Entropy of a four-state model with exclusions up to second neighbours on the square lattice

Each site of the infinite square lattice is in one of the states a, b, c, d. Nearest neighbours may not form the pairs ad, bd, cc or dd, and diagonal neighbours may not form the pairs ac, ad, bb, cc or dd, in either order. All allowed configurations have weight 1. Bound κ = lim Z^(1/N), where Z sums these weights on a rectangle of N sites with free boundaries. The entropy per site is ln κ.

Bounds are rounded outwards (lower ones down, upper ones up), and the gaps between them come from the printed numbers.

Let λₙ and μₙ be the growth factors of Z per row on an open strip and on a cylinder, with rows of n sites. Building Z column by column instead uses a matrix S that is symmetric, because the weights are mirror symmetric. Rayleigh's principle for S, with half of a strip as trial vector, gives κ^(n−m) ≥ λₙ/λₘ for odd m < n, and tr Sⁿ gives κⁿ ≤ μₙ for even n (Calkin–Wilf).

Each growth factor is the top eigenvalue of a transfer matrix T. Rows equivalent under spatial symmetry form one class, as do those joined by a slash, which continue alike. Entry (i, j) sums the weights of all rows of class j that can follow one of class i. Rows that are forbidden, or that nothing can follow, are left out.

Strip of 1, on a/b, c, d: T = [2 1 0; 2 0 1; 0 1 0] has the characteristic factor x³ − 2x² − 3x + 2, so λ₁ ≈ 2.8136.
Strip of 2, on aa, ab, ac, bb, bc: T = [1 2 0 1 0; 1 1 1 0 1; 0 1 0 1 0; 1 0 2 0 0; 0 1 0 0 0] has the characteristic factor x⁴ − x³ − 7x² + 2, so λ₂ ≈ 3.1550. Closing it changes nothing, so μ₂ = λ₂.
Strip of 3, on aaa, aab, aac/cac, aba, abb, abc, aca, acb/bcb, bab, bbb, cbc: T = [1 2 0 1 2 0 0 0 1 1 0; 1 2 0 0 0 0 0 0 1 0 0; 0 0 0 1 2 0 0 0 0 1 0; 1 0 3 1 0 2 0 0 0 0 1; 1 0 3 0 0 0 0 0 0 0 0; 0 0 0 1 0 1 0 0 0 0 0; 0 0 0 0 0 0 0 0 1 1 0; 0 0 0 0 0 0 0 0 1 0 0; 1 2 0 0 0 0 1 3 1 0 0; 1 0 3 0 0 0 1 0 0 0 0; 0 0 0 1 0 0 0 0 0 0 0] maps (57, 33, 24, 40, 26, 10, 14, 8, 40, 29, 8) to (284, 163, 121, 197, 129, 50, 69, 40, 201, 143, 40), so 197/40 ≤ λ₃ ≤ 121/24. Numerically, λ₃ ≈ 4.9760.
Cylinder of 3, on aaa, aab, aac, abb, bbb: T = [1 3 0 3 1; 1 1 0 0 0; 0 0 0 1 1; 1 0 1 0 0; 1 0 3 0 0] maps (50, 19, 11, 17, 23) to (181, 69, 40, 61, 83), so 61/17 ≤ μ₃ ≤ 40/11. Numerically, μ₃ ≈ 3.6172.
Cylinder of 4, on aaaa, aaab, aaac/acac, aabb, aabc/acbc/bcbc, abab, abbb, abcb, bbbb: T = [1 4 0 4 0 2 4 0 1; 1 2 0 0 0 1 0 0 0; 0 0 0 0 0 1 2 0 1; 1 0 0 0 0 0 0 0 0; 0 0 0 0 0 1 0 0 0; 1 2 3 0 7 1 0 2 0; 1 0 3 0 0 0 0 0 0; 0 0 0 0 0 1 0 1 0; 1 0 6 0 0 0 0 0 0] maps (44, 18, 12, 7, 5, 31, 13, 6, 19) to (277, 111, 76, 44, 31, 194, 80, 37, 116), so 116/19 ≤ μ₄ ≤ 76/12. Numerically, μ₄ ≈ 6.2412.

Each eigenvalue lies between a Rayleigh quotient and the largest ratio (Tv)ᵢ/vᵢ of a positive vector (Collatz–Wielandt), and what follows uses those enclosures unrounded, or the exact values. The table takes the best m, and gives the least gap so far in ln κ over the entropy, Δ ≈ 0.43 per site. The time at n = 5 includes finding μ₅.
n | m | κ ≥ | κ ≤ | gap/Δ | time
2 | 1 | 1.1213 | 1.7763 | 107% | <0.01 s
3 | 1 | 1.3298 | – | 67% | <0.01 s
4 | 3 | 1.5083 | 1.5806 | 11% | 0.01 s
5 | 3 | 1.5233 | – | 8.6% | 0.01 s
6 | 5 | 1.5284 | 1.5487 | 3.1% | 0.04 s
7 | 5 | 1.5310 | – | 2.7% | 0.04 s
8 | 7 | 1.5318 | 1.5395 | 1.2% | 2 s
9 | 7 | 1.5323 | – | 1.1% | 2 s

Parity matters here: λ₃/λ₂ = 1.577 exceeds κ. The trial vector may also weight the states a, b, c, d along each side of the strip: (1, 1, 0, 0) lifts √(λ₃/λ₁) from 1.3298 to 1.5074, and (7, 5, 3, 5) lifts √(λ₅/λ₃) from 1.5233 to 1.5304.

Altogether 1.5323 ≤ κ ≤ 1.5395, so 0.4267 ≤ ln κ ≤ 0.4315. With activities exp(∓0.2) for state a, μ₈ gives κ ≤ 1.3613 and κ ≤ 1.7759. By convexity, with κ ≥ 1.5323, its share ρ of the sites obeys 0.59 ≤ ρ ≤ 0.74.